Certifying the spin gap of two tetrahedra that share a corner in the Hubbard model

The seven sites have one orbital each, and the 12 bonds are 1–2–3–4, 5–6–7, 1–3, 1–4, 1–5, 1–6, 1–7, 2–4 and 5–7. The Hamiltonian is H = −t Σ hᵢⱼ + U Σ nᵢ↑nᵢ↓, where hᵢⱼ = Σσ (c†ᵢσ cⱼσ + h.c.) hops along a bond. Here t = 1 and U = 2, so energies are in units of t.

For five electrons in this finite lattice model, E(S) is the lowest energy with total spin S. Which spin lies lowest, and by how much?

Bounds are rounded outwards (lower ones down, upper ones up). Gaps and percentages come from the rounded numbers.

The one-electron levels are −3.646, −2, 1 (four times) and 1.646, so five free electrons leave an open shell, with one in the four orbitals at 1.

S | multiplets | free electrons | E(S) ≤ (numerical eigenvector)
1/2 | 490 | −10.29 | −8.863
3/2 | 224 | −7.29 | −6.493
5/2 | 21 | −2.65 | −2.645

The trial states suggest Δ = E(3/2) − E(1/2) ≈ 2.370, but a positive lower bound on Δ needs a lower bound on E(3/2) above −8.863. We minimize ⟨H⟩ over moments for which ⟨A†B⟩ is a positive semidefinite matrix, and verify the dual solution in interval arithmetic. The sector enters as ⟨A†Z⟩ = 0 for Z = Σnᵢ − 5 and the total Sᶻ − S and S⁺, which annihilate a multiplet's top state. Moments are averaged over the 72 permutations of the sites that preserve H. Rung 0 draws A and B from 1, cᵢσ, nᵢ, nᵢ↑nᵢ↓, cᵢ↑cᵢ↓ and the spins Sᵢ, and each later rung adds a family, all together with adjoints, spin-rotated images and i ↔ j.

rung | added | moments | seconds | E(1/2) ≥ | E(3/2) ≥ | Δ ≥ | Δ ≤
0 | – | 39 and 39 | 0.1 | −10.292 | −7.292 | 1.571 | 3.799
1 | nᵢ↓cᵢ↑ on the 7 sites | 53 and 53 | 0.1 | −9.041 | −6.652 | 2.211 | 2.548
2 | Sᶻᵢcⱼ↑ + S⁻ᵢcⱼ↓ on the 12 bonds | 113 and 113 | 0.4 | −8.924 | −6.547 | 2.316 | 2.431
3 | Sᶻᵢcₖ↑ + S⁻ᵢcₖ↓ on the 9 pairs i, k two bonds apart | 154 and 154 | 0.8 | −8.923 | −6.540 | 2.323 | 2.430
4 | c†ⱼ↓cᵢ↑cᵢ↓ on the 12 bonds | 232 and 232 | 1.2 | −8.899 | −6.509 | 2.354 | 2.406
5 | nᵢcⱼ↑ on the 12 bonds | 315 and 315 | 2.5 | −8.878 | −6.495 | 2.368 | 2.385

Rung 0 is the first to prove Δ > 0, and the last bracket is 0.72% as wide as the expected gap. For the other spins, a certified diagonalization gives E(5/2) ≥ −2.646. So the ground state is a doublet, and these bounds put every other spin at least 2.368 higher. Here the sectors are small enough for verified Cholesky factorizations of H − E. With the numerical eigenvectors they give −8.8633 ≤ E(1/2) ≤ −8.8632 and −6.4938 ≤ E(3/2) ≤ −6.4937, so 2.3694 ≤ Δ ≤ 2.3696. The differences of each rung's two lower bounds, 2.389, 2.377, 2.383, 2.390 and 2.383 from rung 1 on, are only estimates. At rung 5, a rotation-invariant mixture with only ⟨S²⟩ ≥ 15/4 has 150 moments and gives E(3/2) ≥ −7.768, a loss of 1.273. Keeping Sᶻ = 3/2 but dropping the condition on S⁺ gives −6.495, with no loss at these digits.

Some uncertified moments at rung 5, beside the symmetry-averaged trial states', are:

moment | S = 1/2, optimum | S = 1/2, trial | S = 3/2, optimum | S = 3/2, trial
⟨Sᶻ₁⟩ | −0.010 | −0.012 | −0.017 | −0.018
⟨Sᶻ₂⟩ | 0.085 | 0.085 | 0.253 | 0.253
⟨h₁₂⟩ | 0.748 | 0.747 | 0.721 | 0.721
⟨h₂₃⟩ | 0.922 | 0.924 | 0.460 | 0.460
electrons per orbital at −3.646 | 1.977 | 1.977 | 1.913 | 1.914
electrons per orbital at −2.000 | 1.946 | 1.951 | 1.069 | 1.068
electrons per orbital at 1.000 | 0.267 | 0.266 | 0.503 | 0.503
electrons per orbital at 1.646 | 0.009 | 0.009 | 0.008 | 0.008

For other values of U the first rungs give these lower bounds on Δ.

U | E(1/2) ≤ | E(3/2) ≤ | difference | rung 1 | rung 2 | rung 3 | rung 4 | rung 5
−8 | −21.243 | −14.003 | 7.240 | 6.744 | 6.971 | 6.994 | 7.095 | 7.230
−2 | −12.290 | −8.596 | 3.694 | 3.582 | 3.610 | 3.626 | 3.666 | 3.692
1 | −9.509 | −6.836 | 2.673 | 2.625 | 2.652 | 2.655 | 2.667 | 2.672
4 | −7.907 | −6.024 | 1.883 | 1.526 | 1.789 | 1.797 | 1.850 | 1.879
8 | −6.830 | −5.508 | 1.322 | 0.738 | 1.193 | 1.198 | 1.271 | 1.314
16 | −5.952 | −5.063 | 0.889 | 0.210 | 0.721 | 0.728 | 0.830 | 0.881